Ground state of 33 particles with the Yukawa repulsion exp(−r)/r in a 2D harmonic trap

33 identical classical particles move in 2 dimensions, each with the energy U = ρ²/2 at distance ρ from the centre. Each of the 528 pairs adds v = exp(−r)/r, with r the straight-line distance. Enclose the lowest energy E₀ over all configurations.

Bounds are rounded outwards (lower ones down, upper ones up). Gaps come from the printed bounds.

The tangent in r² at r = 2.25 gives v ≥ 0.12296 − 0.015037r² (rounded outwards). As Σ_pairs r² ≤ 33 Σρ², each particle is left with U − 0.496221ρ² ≥ 0, and E₀ ≥ 64.9. A regular 33-gon at ρ = 2.18 has the distances 0.414, 0.825, 1.228, 1.62, 1.998, 2.357, 2.695, 3.009, 3.295, 3.552, 3.776, 3.966, 4.12, 4.237, 4.316, 4.355. Unrounded, they give v = 1.594, 0.5310, 0.2383, 0.1221, 0.06788, 0.04017, 0.02506, 0.01640, 0.01125, 0.008075, 0.006069, 0.004778, 0.003942, 0.003410, 0.003095, 0.002949, with U = 2.3762, so E₀ ≤ 166.9.

The best of 600 numerical descents (one mirror line), with its particles grouped by ρ, and with distances and energies from the unrounded positions:
particles | ρ | azimuths φ (°) | nearest r | ΣU | Σv within
1 | 0.009 | 180 | 0.831 | 4×10⁻⁵ | 0
6 | 0.84 | 0 58 118 180 242 302 | 0.81 to 0.83 | 2.1236 | 4.3703
11 | 1.52 to 1.68 | 17 49 84 116 148 180 212 244 276 311 343 | 0.81 to 0.89 | 14.0721 | 6.8041
15 | 2.41 to 2.53 | 0 24 48 72 96 120 143 167 193 217 240 264 288 312 336 | 0.88 to 1.01 | 45.4234 | 6.7598
Pairs between rows add 3.0739 (1 with 2), 1.3984 (1 with 3), 0.5216 (1 with 4), 11.9189 (2 with 3), 4.0926 (2 with 4), 14.3259 (3 with 4). The total, verified and rounded up, gives E₀ ≤ 114.885.

Let K(x, x′) = Σ_m K_m(ρ, ρ′) cos m(φ − φ′). If each K_m is a positive semidefinite form in a few functions of ρ, then Σ_ij K, with i = j included, is a sum of squares. Subtracting it and sharing the one-body terms among the pairs gives E₀ ≥ 528 min [v − 2K(x, x′) + W(x) + W(x′)] with W = [U − K(x, x)]/32. With functions adapted to the trial configuration above, a semidefinite program picks K at sampled positions, and the minimum is then bounded rigorously on small cells, and far out by the growth of U. Its dual, the relaxed optimum, is a pair distribution that no configuration need have. The table gives its (uncertified) particle count and mean ρ in zones cut midway between the rows above. Gaps are relative to 33a|v′(a)| = 29.1, with a = 0.882 the median nearest distance.
functions for m = 0, 1, … | relaxed optimum | lower bound | gap | seconds
4 2 2 1 1 1 | 3.16 at 0.31, 1.91 at 0.73, 21.03 at 1.65, 6.9 at 2.5 | 95.8 | 66% | 6.3
5 3 3 3 2 2 1 1 1 | 0.57 at 0.35, 6.05 at 0.76, 8.33 at 1.45, 18.05 at 2.28 | 107.35 | 26% | 7.4
7 5 5 4 4 3 3 2 2 2 1 1 1 | 0.72 at 0.25, 5.23 at 0.78, 11.38 at 1.51, 15.67 at 2.41 | 113.48 | 4.8% | 9.3
9 7 7 6 6 6 5 5 4 4 3 3 3 2 2 2 1 1 1 | 1 at 0.01, 6.13 at 0.85, 11.11 at 1.61, 14.76 at 2.46 | 114.667 | 0.75% | 26
11 9 9 8 8 8 7 7 6 6 5 5 4 4 4 3 3 3 2 2 2 1 1 1 1 | 1 at 0.02, 5.96 at 0.85, 11.34 at 1.61, 14.7 at 2.47 | 114.699 | 0.64% | 40

A harmonic costs nothing on a thin ring where its own sum vanishes. On the trial's largest row, the unrounded angles give Σ_ij cos m(φ − φ′) = 0.002, 0.001, 0.003, 0.05, 0.03, 0.02, 0.002, 0.002, 0.04, 0.13, 0.32, 0.03, 0.04, 0.32 for m = 1 to 14. Of the best kernel's gap of 0.186 (with shares from unrounded values), 16% is the trial's Σ_ij K, led by m = 11 (4%) and m = 15 (4%). Passing from sampled positions to whole cells loses 64%, and the rest is pairs above the minimum.

The number n of particles with ρ < 2.0625 is 18 in the trial and 18.3 in the best kernel's relaxed optimum. Once n is fixed, pairs with two, one or no particles there can have separate minima. For n = 18 a new kernel gives 153 × 0.216636 + 270 × 0.217457 + 105 × 0.217827 ≥ 114.730. One more kernel is made for n = 0 to 17 together and one for n = 19 to 33 together (173 s in all), and each n takes the best bound from any kernel, the earlier ones included:
n | E, at least
0 to 15 | 114.910
16 | 114.842
17 | 114.775
18 | 114.730
19 | 114.744
20 | 114.774
21 | 114.804
22 | 114.834
23 | 114.864
24 to 33 | 114.895
Bounds above 114.885 rule out all but n = 16 to 23 for a ground state. In all, 114.730 ≤ E₀ ≤ 114.885, a gap of 0.53% against the tangent's 172%.